Proving Temple's hypothesis for ¹Σg⁺, ³Σu⁺ and ¹Σu⁺ in CH₂⁶⁺ (line, R = 0.6 bohr)

Two electrons move in the continuum around fixed nuclei: H(1), C and H(2) lie on a line in that order, with spacing R, where R = 0.6. In atomic units Ĥ = h₁ + h₂ + 1/r₁₂, with h = −∇²/2 − 1/r_H(1) − 6/r_C − 1/r_H(2). Energies omit the nuclear repulsion, 2·6/0.6 + 1/1.2 ≈ 20.833. The point group is D∞h, of whose rotations about the z axis only multiples of 45° are used to sort the states. In each of the sectors ¹Σg⁺ (totally symmetric), ³Σu⁺ (transforming like z) and ¹Σu⁺, the levels are E₀ ≤ E₁ ≤ …, with each multiplet counted once. How much repulsion must a bound on E₁ keep for Temple's inequality to bound E₀?

Bounds are rounded outwards (lower ones and ρ down, upper ones up). Gaps and widths come from the printed numbers, and the gaps are rounded up.

For a normalized ψ of K symmetrized correlated Gaussians, λ = ⟨Ĥ⟩ is an upper bound and r = (Ĥ − λ)ψ is the residual. If λ < ρ ≤ E₁, then (Ĥ − E₀)(Ĥ − ρ) ≥ 0, which gives Temple's E₀ ≥ λ − ‖r‖²/(ρ − λ). Even with half its kinetic energy, h is certified to stay above −41. So with T the electrons' kinetic energy and any s > 0, Ĥ + c ≥ (T + s)/2 for c = 82 + s/2. Dividing the product by Ĥ + c discounts the residual's short wavelengths, and gives the weighted bound E₀ ≥ λ − μ(ρ + c)/(ρ − λ) for a certified μ ≥ 2⟨r|(T + s)⁻¹|r⟩. Both norms are rounded up far enough to cover the rounding of λ.

The states of h below −1.7 are counted by the eigenvalues above 1 of its Birman–Schwinger kernel. Expanding that in 1950 Sturmians, with a bound on the rest, shows that eigenvalue number 31 is at most 0.883, so there are only 30: 6×σg + 4×σu + 4×πu + 2×πg + 2×δg + δu + φu. Gaussian orbitals |i⟩ approximate those, and 2×πu + 3×σg + 2×σu + πg + δg more, marked °, allow for correlation. Bounds on their residuals prove h ≥ Σ eᵢ|i⟩⟨i| − 1.7(1 − P), where P projects on all 43. These are the main ones used below, with their radius about the centre of charge, their mean inverse distance from each kind of centre (which shows where they sit) and their e:

orbital | √⟨r²⟩ | ⟨1/r_H(1)⟩ | ⟨1/r_C⟩ | e
1σg | 0.288 | 1.67 | 6.01 | −21.332
1σu | 0.747 | 1.84 | 1.75 | −7.895
2σg | 0.937 | 1.32 | 1.78 | −6.889
1πu | 0.797 | 1.21 | 1.68 | −6.843
3σg | 1.3 | 1.09 | 0.95 | −3.827
2σu | 1.7 | 0.80 | 0.82 | −3.460
4σg | 2.0 | 0.66 | 0.82 | −3.200
3σu | 2.3 | 0.55 | 0.52 | −2.048
4σu | 3.1 | 0.46 | 0.47 | −1.951
6σg | 3.4 | 0.40 | 0.47 | −1.846
7σg° | 1.8 | 1.61 | 1.30 | −0.285
5σu° | 1.6 | 1.63 | 1.54 | −0.111
3πg° | 1.2 | 1.41 | 1.80 | 0.239
6σu° | 0.64 | 2.38 | 3.15 | 4.238
9σg° | 0.47 | 1.71 | 9.63 | 15.998

Without repulsion a configuration has its bare energy, the sum of its e. A state with an electron outside P is only known to lie above −21.332 − 1.7 = −23.032, a ceiling on every bound from these orbitals. Bazley's projection restores part of the repulsion: by Cauchy–Schwarz, 1/r₁₂ is at least the operator that is (Q r₁₂ Q)⁻¹ on a set Q of configurations and 0 elsewhere, so that replacement lowers every level. A bound is set either by an eigenvalue of the matrix inside Q or by something left outside. Q starts from the lowest two configurations. Each later step adds the lowest one outside if that holds the bound down, and otherwise the one that gains most at that step. The first few give a certificate: with their bare energies D on a diagonal and a rounded matrix M ≥ Q r₁₂ Q, completing squares in D + M⁻¹ − x leaves as many negative ones as there are eigenvalues below x. That is done with the exact M⁻¹ and shown rounded, without terms under 0.0005, and rounding M and x can leave it a little below the table's row for the same configurations. The conclusions use each table's last row, and not these short certificates. Each table also shows how far below λ the two bounds on E₀ fall with that ρ, rounded up.

¹Σg⁺ has 9·10/2 (σg⊗σg) + 6·7/2 (σu⊗σu) + 6·7/2 (πu⊗πu) + 3·4/2 (πg⊗πg) + 3·4/2 (δg⊗δg) + 1·2/2 (δu⊗δu) + 1·2/2 (φu⊗φu) = 101 configurations. With K = 128 (20 s), λ = −39.0611859, ‖r‖² = 5.45, s = 20, c = 92 and μ = 2.62×10⁻⁶.

added to Q | its bare energy | ρ set by | ρ | ρ − λ | Temple gap | weighted gap
nothing |  | 1σg 2σg | −28.221 | 10.8401859 | 0.503 | 0.0000155
(1σg)² | −21.332 − 21.332 = −42.664 | 1σg 2σg | −28.221 | 10.8401859 | 0.503 | 0.0000155
1σg 2σg | −21.332 − 6.889 = −28.221 | Q's matrix | −27.051 | 12.0101859 | 0.454 | 0.0000142
1σg 4σg | −21.332 − 3.200 = −24.532 | Q's matrix | −27.004 | 12.0571859 | 0.453 | 0.0000142
1σg 7σg° | −21.332 − 0.285 = −21.617 | Q's matrix | −26.969 | 12.0921859 | 0.451 | 0.0000141
1σg 9σg° | −21.332 + 15.998 = −5.334 | Q's matrix | −26.922 | 12.1391859 | 0.449 | 0.0000141
1σg 6σg | −21.332 − 1.846 = −23.178 | Q's matrix | −26.876 | 12.1851859 | 0.448 | 0.0000141
all 101 |  | Q's matrix | −26.755 | 12.3061859 | 0.443 | 0.0000139

Dropping the repulsion already gives ρ > λ. For the first three, with x = −27.006:

rows of M | rows of M⁻¹, to four decimals | diagonal of D + M⁻¹ − x
0.365  −0.116  −0.045 | 2.8846  0.4074  0.1247 | −12.7734
−0.116  0.900  −0.257 | 0.4074  1.2138  0.1757 | −0.0012
−0.045  −0.257  1.880 | 0.1247  0.1757  0.5589 | 3.0329

The quadratic form is about −12.773(v₁ − 0.032v₂ − 0.010v₃)² + 3.034(v₃ + 0.059v₂)² + 0.0011v₂². Outside Q nothing is below 1σg 3σg at −25.159, so E₁ ≥ −27.006, against the table's −27.004.

³Σu⁺ has 9·6 (σg⊗σu) + 6·3 (πu⊗πg) + 3·1 (δg⊗δu) = 75 configurations. With K = 128 (21 s), λ = −27.734276, ‖r‖² = 4.83, s = 20, c = 92 and μ = 1.21×10⁻⁵.

added to Q | its bare energy | ρ set by | ρ | ρ − λ | Temple gap | weighted gap
nothing |  | 1σg 2σu | −24.792 | 2.942276 | 1.65 | 0.000277
1σg 1σu | −21.332 − 7.895 = −29.227 | 1σg 2σu | −24.792 | 2.942276 | 1.65 | 0.000277
1σg 2σu | −21.332 − 3.460 = −24.792 | Q's matrix | −24.164 | 3.570276 | 1.36 | 0.000230
1σg 4σu | −21.332 − 1.951 = −23.283 | Q's matrix | −24.140 | 3.594276 | 1.35 | 0.000229
1σg 5σu° | −21.332 − 0.111 = −21.443 | Q's matrix | −24.102 | 3.632276 | 1.33 | 0.000227
1σg 6σu° | −21.332 + 4.238 = −17.094 | Q's matrix | −24.093 | 3.641276 | 1.33 | 0.000226
1σu 4σg | −7.895 − 3.200 = −11.095 | Q's matrix | −24.091 | 3.643276 | 1.33 | 0.000226
all 75 |  | Q's matrix | −24.074 | 3.660276 | 1.32 | 0.000225

Dropping the repulsion already gives ρ > λ. For the first three, with x = −24.141:

rows of M | rows of M⁻¹, to four decimals | diagonal of D + M⁻¹ − x
0.771  −0.200  −0.081 | 1.3507  0.1807  0.0651 | −3.7353
−0.200  1.663  −0.467 | 0.1807  0.6532  0.1074 | 0.0022
−0.081  −0.467  2.976 | 0.0651  0.1074  0.3547 | 1.2127

The quadratic form is about −3.735(v₁ − 0.048v₂ − 0.017v₃)² + 1.214(v₃ + 0.091v₂)² + 0.0009v₂². Outside Q nothing is below 1σg 3σu at −23.380, so E₁ ≥ −24.141, against the table's −24.140.

¹Σu⁺ has 9·6 (σg⊗σu) + 6·3 (πu⊗πg) + 3·1 (δg⊗δu) = 75 configurations. With K = 128 (17 s), λ = −27.501823, ‖r‖² = 5.53, s = 20, c = 92 and μ = 1.22×10⁻⁵.

added to Q | its bare energy | ρ set by | ρ | ρ − λ | Temple gap | weighted gap
nothing |  | 1σg 2σu | −24.792 | 2.709823 | 2.05 | 0.000303
1σg 1σu | −21.332 − 7.895 = −29.227 | 1σg 2σu | −24.792 | 2.709823 | 2.05 | 0.000303
1σg 2σu | −21.332 − 3.460 = −24.792 | Q's matrix | −24.148 | 3.353823 | 1.65 | 0.000247
1σg 5σu° | −21.332 − 0.111 = −21.443 | Q's matrix | −24.120 | 3.381823 | 1.64 | 0.000245
1σg 4σu | −21.332 − 1.951 = −23.283 | Q's matrix | −24.069 | 3.432823 | 1.62 | 0.000242
1σg 6σu° | −21.332 + 4.238 = −17.094 | Q's matrix | −24.046 | 3.455823 | 1.61 | 0.000240
1πu 3πg° | −6.843 + 0.239 = −6.604 | Q's matrix | −24.044 | 3.457823 | 1.60 | 0.000240
all 75 |  | Q's matrix | −24.030 | 3.471823 | 1.60 | 0.000239

Dropping the repulsion already gives ρ > λ. For the first three, with x = −24.121:

rows of M | rows of M⁻¹, to four decimals | diagonal of D + M⁻¹ − x
0.707  −0.225  −0.127 | 1.5299  0.2423  0.2138 | −3.5761
−0.225  1.653  −0.263 | 0.2423  0.6650  0.1704 | −0.0060
−0.127  −0.263  1.207 | 0.2138  0.1704  0.8881 | 3.5661

The quadratic form is about −3.576(v₁ − 0.068v₂ − 0.060v₃)² + 3.579(v₃ + 0.052v₂)² + 0.0009v₂². Outside Q nothing is below 1σg 3σu at −23.380, so E₁ ≥ −24.121, against the table's −24.120.

Below, E₀ is enclosed by λ and the smallest gap. Separate Ritz calculations bound E₁ from above. The width of E₀'s enclosure is given relative to the ionization energy (the ion's ground energy, from a separate trial function, less this level's upper bound: −21.331 + 39.061 = 17.730 for ¹Σg⁺, −21.331 + 27.734 = 6.403 for ³Σu⁺, −21.331 + 27.501 = 6.170 for ¹Σu⁺).

sector | leading configurations of E₀ → E₁ (uncertified) | E₀ | width | E₁ | E₁ − E₀
¹Σg⁺ | (1σg)² (99%) → 1σg 2σg (97%) | [−39.0611998, −39.0611859] | 0.000078% | [−26.755, −26.691] | [12.306, 12.371]
³Σu⁺ | 1σg 1σu (99%) → 1σg 2σu (96%) | [−27.734501, −27.734276] | 0.0035% | [−24.074, −24.053] | [3.660, 3.682]
¹Σu⁺ | 1σg 1σu (98%) → 1σg 2σu (94%) | [−27.502062, −27.501823] | 0.0039% | [−24.03, −23.990] | [3.471, 3.513]

The second Ritz value of ψ's Gaussians, −26.581 in ¹Σg⁺, −24.020 in ³Σu⁺ and −23.920 in ¹Σu⁺, is above E₁ and would be a false ρ. The lowest triplet is ³Σu⁺, as the same methods give ³Σg⁺ ≥ −27.000, ³Πu ≥ −26.759, ³Πg ≥ −24.084 and at least −23.940 in every other sector.